Envelope bounds from Coulomb and oscillator tangents

(a) A particle in three dimensions has H = −∇² + V with V = −4/r − 1/√(r² + 4) (ħ²/2m = 1). E(n, ℓ) is the level with n radial nodes and angular momentum ℓ. Enclose E(0, 0), E(0, 1) and E(1, 5).
(b) As in (a), with V = −8/r − 1/√(r² + 4).

Bounds are rounded outwards (lower ones down, upper ones up). Percentage gaps come from the rounded numbers as printed.

(a) Here V′ = 4/r² + r/(r² + 4)^(3/2), and
  (r²V′)′ = 12r²/(r² + 4)^(5/2) ≥ 0
  (V′/r)′ = −3r/(r² + 4)^(5/2) − 12/r⁴ ≤ 0
So V is convex in −1/r and concave in r². It lies above each tangent A − Z/r, with levels A − Z²/(2n + 2ℓ + 2)², and below each tangent B + ω²r², with levels B + ω(4n + 2ℓ + 3).

E(0, 0). The best Coulomb contact solves r³V′ = 2, near r = 0.498. At r = 1/2, Z = r²V′ = 4 + √17/289 and A = V + rV′ = −32√17/289, so E ≥ −32√17/289 − (2 + √17/578)² > −4.486. For the oscillator r³V′ = 9/2 near 1.09. At r = 1, ω² = V′/(2r) = 2 + √5/50 and B = V − rV′/2 = −6 − 11√5/50, so E ≤ −6 − 11√5/50 + 3√(2 + √5/50) < −2.202.

E(0, 1). The best Coulomb contact solves r³V′ = 8, near r = 1.85. At r = 2, Z = r²V′ = 4 + √2/4 and A = V + rV′ = −√2/8, so E ≥ −√2/8 − (1 + √2/16)² > −1.362. For the oscillator r³V′ = 25/2 near 2.76. At r = 3, ω² = V′/(2r) = 2/27 + √13/338 and B = V − rV′/2 = −2 − 35√13/338, so E ≤ −2 − 35√13/338 + 5√(2/27 + √13/338) < −0.917.

E(1, 5). The best Coulomb contact solves r³V′ = 98, near r = 19.7. At r = 20, Z = r²V′ = 4 + 1000√101/10201 and A = V + rV′ = −√101/20402, so E ≥ −√101/20402 − (2/7 + 500√101/71407)² > −0.128. For the oscillator r³V′ = 289/2 near 28.9. At r = 29, ω² = V′/(2r) = 2/24389 + √5/109850 and B = V − rV′/2 = −6/29 − 2531√5/109850, so E ≤ −6/29 − 2531√5/109850 + 17√(2/24389 + √5/109850) < −0.086.

The bounds, and their gap as a share of the state's kinetic energy, are
level | lower | upper | numerical (uncertified) | kinetic energy (uncertified) | gap
E(0, 0) | −4.486 | −2.202 | −4.4638 | 4.06 | 56%
E(0, 1) | −1.362 | −0.917 | −1.3318 | 1.16 | 38%
E(1, 5) | −0.128 | −0.086 | −0.1270 | 0.126 | 33%

(b) Here V′ = 8/r² + r/(r² + 4)^(3/2), and
  (r²V′)′ = 12r²/(r² + 4)^(5/2) ≥ 0
  (V′/r)′ = −3r/(r² + 4)^(5/2) − 24/r⁴ ≤ 0
So V is convex in −1/r and concave in r².

E(0, 0). The best Coulomb contact solves r³V′ = 2, near r = 0.250. At r = 1/4, Z = r²V′ = 8 + √65/4225 and A = V + rV′ = −256√65/4225, so E ≥ −256√65/4225 − (4 + √65/8450)² > −16.497. For the oscillator r³V′ = 9/2 near 0.561. At r = 1/2, ω² = V′/(2r) = 32 + 4√17/289 and B = V − rV′/2 = −24 − 35√17/289, so E ≤ −24 − 35√17/289 + 3√(32 + 4√17/289) < −7.513.

E(0, 1). The best Coulomb contact solves r³V′ = 8, near r = 0.989. At r = 1, Z = r²V′ = 8 + √5/25 and A = V + rV′ = −4√5/25, so E ≥ −4√5/25 − (2 + √5/100)² > −4.448. For the oscillator r³V′ = 25/2 near 1.52. At r = 3/2, ω² = V′/(2r) = 4108/3375 and B = V − rV′/2 = −1059/125, so E ≤ −1059/125 + 5√(4108/3375) < −2.955.

E(1, 5). The best Coulomb contact solves r³V′ = 98, near r = 10.9. At r = 11, Z = r²V′ = 8 + 1331√5/3125 and A = V + rV′ = −4√5/3125, so E ≥ −4√5/3125 − (4/7 + 1331√5/43750)² > −0.412. For the oscillator r³V′ = 289/2 near 16.1. At r = 16, ω² = V′/(2r) = 1/1024 + √65/67600 and B = V − rV′/2 = −3/4 − 97√65/8450, so E ≤ −3/4 − 97√65/8450 + 17√(1/1024 + √65/67600) < −0.279.

The bounds, and their gap as a share of the state's kinetic energy, are
level | lower | upper | numerical (uncertified) | kinetic energy (uncertified) | gap
E(0, 0) | −16.497 | −7.513 | −16.4892 | 16.0 | 56%
E(0, 1) | −4.448 | −2.955 | −4.4236 | 4.11 | 36%
E(1, 5) | −0.412 | −0.279 | −0.4104 | 0.405 | 33%